Two coupled potential curves

(a) A particle on the line with two internal states has H = −d²/dx² + [[V₁, C], [C, V₂]] (ħ²/2m = 1), with V₁ = 4x², V₂ = x² and C = x. Enclose its lowest energy E₀.
(b) As in (a), with V₂ = x² + 4.

Bounds are rounded outwards (lower ones down, upper ones up). Gaps and percentages come from the rounded numbers as printed.

(a) Each channel obeys −d²/dx² ≥ W′ − W² with a W of its own. So with Uᵢ = Vᵢ + Wᵢ′ − Wᵢ², H ≥ E if U₁ > E and (U₁ − E)(U₂ − E) ≥ C² everywhere.

Take W₁ = W₂ = x, and E = 3/5. Then
  U₁ − E = 3x² + 2/5
  U₂ − E = 2/5
  (U₁ − E)(U₂ − E) − C² = x²/5 + 4/25
so E₀ ≥ 3/5 = 0.6.

Upper bound. Put exp(−a(x − bᵢ)²/2) in channel i, with overlap exp(−a(b₁ − b₂)²/4). For a = 1, b₁ = 1 and b₂ = 0, the channels' energies are 1/2 + 2 + 4 = 13/2 and 1/2 + 1/2 = 1, and their coupling is e^(−1/4)/2. So E₀ ≤ 15/4 − √((11/4)² + e^(−1/2)/4) < 0.973.

So 0.600 ≤ E₀ ≤ 0.973, a gap of 37% of the height above the lower adiabatic curve's minimum (1.02). Numerically (uncertified) E₀ ≈ 0.9098. On the same scale the lower bound misses it by 30%, and the upper by 6.2%.

(b) Take W₁ = W₂ = x, and E = 2/3. Then
  U₁ − E = 3x² + 1/3
  U₂ − E = 13/3
  (U₁ − E)(U₂ − E) − C² = 12x² + 13/9
so E₀ ≥ 2/3 > 0.666.

Take W₁ = 19x/10 and W₂ = x, and E = 15/8. Then
  U₁ − E = 39x²/100 + 1/40
  U₂ − E = 25/8
  (U₁ − E)(U₂ − E) − C² = 7x²/32 + 5/64
so E₀ ≥ 15/8 = 1.875.

For a = 2, b₁ = 0 and b₂ = 1, the channels' energies are 1 + 1 = 2 and 1 + 1/4 + 5 = 25/4, and their coupling is e^(−1/2)/2. So E₀ ≤ 33/8 − √((17/8)² + 1/(4e)) < 1.979.

So 1.875 ≤ E₀ ≤ 1.979, a gap of 5.3% of the height above the lower adiabatic curve's minimum (1.95). Numerically (uncertified) E₀ ≈ 1.9534. On the same scale the lower bounds 0.666 and 1.875 miss it by 66% and 4.0%, and the upper by 1.3%.